Frustrating spins 3/2 and 7/2 on a centred triangle

Site 1 has spin s = 3/2; sites 2, 3, 4 have spin s = 7/2. H = Σ J Sᵢ·Sⱼ over 6 bonds:
J = 3 on 2–3, 3–4
J = 2 on 1–3
J = x on 1–2, 1–4, 2–4
As x rises from 0, bound the first point x* at which the ground state's total spin changes.

Bounds are rounded outwards (lower ones down, upper ones up), and the intercepts and slopes of the states' lines are rounded up. Percentages come from the printed bounds.

Write H = A + xB. For x ≤ 0, Lieb–Mattis applies to the sublattices {1,2,4} and {3}, of spins 3/2 + 2×7/2 = 17/2 and 7/2, so S = 5. Let E be the lowest energy with S = 5, and F that of the other 12 sectors. Certified diagonalization (<0.1 s) gives, at x = 0:
S | multiplets | energy ≥ | slope ⟨B⟩ ≤
1 | 12 | −63.001 | −5.249
2 | 20 | −73.501 | 0.251
3 | 25 | −79.878 | 6.676
4 | 27 | −86.773 | 14.169
5 | 26 | −94.014 | 22.699
6 | 22 | −77.196 | 22.654
7 | 18 | −57.532 | 22.619
8 | 14 | −35.006 | 22.602
The 5 sectors left out have energy ≥ −52.501.

Split B into solvable pieces, with S(…) summing spins:
  0.5 S(1,2,4)² ≥ 0.5×(1/2)×(3/2) = 0.375
Subtract the squares' s(s+1) terms, 0.5×3.75 + 1×15.75 = 17.625. So B ≥ 0.375 − 17.625 = −17.25. By Weyl, F ≥ −86.773 − 17.25x while E's state at x = 0 gives E ≤ −94.013 + 22.699x, so x* ≥ 7.24/39.949 ≥ 0.181.

E and F are concave, so they lie above their chords and below their states' lines ⟨A⟩ + x⟨B⟩. The spin holds while one of E's lines is under F's chords, and has changed once one of F's lines is under E's chords. A coarse scan first finds the spin changed at x = 1, so start there.
x = 1: E ≥ −71.349 with line −93.958 + 22.611x, and F ≥ −73.251 (S = 2) with line −73.499 + 0.251x.
  −93.958 + 22.611x minus F's chord is −7.185 at 0 and 1.904 at 1, so x* ≥ 1×7.185/9.089 ≥ 0.790.
  S = 4's line from x = 0, −86.772 + 14.169x, minus E's chord is 7.242 at 0 and −1.254 at 1, so x* ≤ 1×7.242/8.496 ≤ 0.853.
x = 0.82: E ≥ −75.421 with line −93.984 + 22.639x, and F ≥ −75.186 (S = 4) with line −86.726 + 14.074x.
  [0, 0.82] is safe: at worst, at 0.82, −75.420 < −75.186.
  −93.984 + 22.639x minus F's chord is −0.23402 at 0.82 and 1.906 at 1, so x* ≥ 0.82 + 0.18×0.23402/2.14002 ≥ 0.8396.
  −86.726 + 14.074x minus E's chord is 0.23568 at 0.82 and −1.303 at 1, so x* ≤ 0.82 + 0.18×0.23568/1.53868 ≤ 0.8476.
x = 0.85: E ≥ −74.7416 with line −93.9807 + 22.6345x, and F ≥ −74.7639 (S = 4) with line −86.7213 + 14.0677x.
  −93.9807 + 22.6345x minus F's chord is −0.23441 at 0.82 and 0.022525 at 0.85, so x* ≥ 0.82 + 0.03×0.23441/0.256935 ≥ 0.8473.
  −86.7213 + 14.0677x minus E's chord is 0.235214 at 0.82 and −0.022155 at 0.85, so x* ≤ 0.82 + 0.03×0.235214/0.257369 ≤ 0.8475.

So 0.8473 ≤ x* ≤ 0.8475. The width is 0.024% of the lower end, and Weyl's bound reached 21% of that end. To first order in x, S = 4 would cross at (−86.773 + 94.014)/(22.699 − 14.169) ≈ 0.849. Classical spins start to cant near 0.875. Further diagonalization finds a ground state with S = 4 at x = 0.85; S = 2 or 3 (tied to rounding) at x = 1; S = 1 at x = 2; S = 0 at x = 3; S = 1 at x = 4; S = 2 at x = 6; S = 3 at x = 10 and 20.